Two unequal rooms joined by one door

The hard box 0 < x < 11, 0 < y < 6 has a thin hard wall at x = 9, open for 1 < y < 3. Bound the lowest levels of the continuum −∇².

Bounds, including those on the lowest level's shift, are rounded outwards (lower ones down, upper ones up). Gaps, percentages and the shift come from the printed numbers.

Without the wall, the first levels are 157π²/4356 = 0.3557 and 265π²/4356 = 0.6004. With the door shut, the first is 13π²/324 = 0.3960026. At energy E, the mode sin qy with q = mπ/6 has κ = √(q² − E), and with unit value at the wall and zero at both ends, its slope drops there by D = κ(coth 9κ + coth 2κ).

Weinstein's method lowers the levels by relaxing ψ = 0 on the wall to the single condition ∫gψ dy = 0. Take g = 1 on (0, 0.75), 7 on (0.75, 1), 12 on (3, 3.25) and 2 on (3.25, 6), so that G = ∫g sin qy dy = [1 + 6 cos(3q/4) − 7 cos(q) + 12 cos(3q) − 10 cos(13q/4) − 2 cos(6q)]/q. At E = 0.389:

m | κ | D | G | G²/D ≤
1 | 0.338887i | −3.268 | 7.2314 | −16.00
2 | 0.8412 | 1.743 | −2.481 | 3.54
3 | 1.4417 | 2.892 | 0.935 | 0.31
4 | 1.9994 | 4.000 | 2.788 | 1.95
5 | 2.5426 | 5.085 | 4.910 | 4.75
6 | 3.079 | 6.158 | −1.010 | 0.17
7 | 3.6117 | 7.223 | −1.204 | 0.21
8 | 4.142 | 8.284 | 0.836 | 0.09
9 | 4.671 | 9.342 | 1.421 | 0.22
10 | 5.199 | 10.40 | −3.467 | 1.16

The later terms add at most 3.26, for a total of at most −0.34. A negative total means that the constraint removes the one level below E, so λ₁ ≥ 0.389. From above, let ψ solve −∇²ψ = Eψ in each room. Across the door it is piecewise linear, with 0 at the ends and 5 at 1.5, 6 at 2 and 6 at 2.5. Its transform is F = [−10 sin(q) + 8 sin(3q/2) + 2 sin(2q) + 12 sin(5q/2) − 12 sin(3q)]/q². At E = 0.392:

m | κ | D | F | F²D ≤
1 | 0.343285i | −6.173 | 7.222 | −321.9
2 | 0.8394 | 1.739 | 6.449 | 72.4
3 | 1.4406 | 2.890 | −0.336 | 0.4
4 | 1.999 | 3.999 | −4.738 | 89.8
5 | 2.542 | 5.084 | −3.105 | 49.1
6 | 3.0786 | 6.157 | 0.405 | 1.1
7 | 3.6113 | 7.223 | 1.205 | 10.5
9 | 4.6706 | 9.341 | −0.217 | 0.5
10 | 5.198 | 10.40 | 0.763 | 6.1
11 | 5.725 | 11.45 | 0.9802 | 11.1

The modes that the table skips have F = 0. The later terms add at most 14.1, for a total of at most −66.8. This has the sign of ∫|∇ψ|² − Eψ², so λ₁ ≤ 0.392. With several functions of each kind the sums become matrices, whose negative eigenvalues count the levels. The first row below starts afresh, with a constant g on each piece of wall and a single hat function in each door, and later rows subdivide these, most finely near the wall's tips.

functions g, ψ | λ₁ | λ₂ | λ₃ | λ₄ | λ₁'s gap/shift | time
2, 1 | 0.3858 to 0.3920 | 0.711 to 0.744 | 1.159 to 1.212 | 1.240 to 1.316 | 110% | 80 ms
7, 5 | 0.38992 to 0.39069 | 0.7333 to 0.7371 | 1.203 to 1.207 | 1.284 to 1.296 | 14% | 0.1 s
14, 9 | 0.39024 to 0.39043 | 0.7348 to 0.7359 | 1.204 to 1.206 | 1.288 to 1.292 | 3.4% | 0.1 s
29, 19 | 0.390327 to 0.390345 | 0.7352 to 0.7354 | 1.205 to 1.206 | 1.290 to 1.291 | 0.32% | 0.3 s

The shift of λ₁ from the shut room is 0.005657 to 0.005676, and the table divides by the first. That is 14% of what removing the wall would give, with 33% of it open.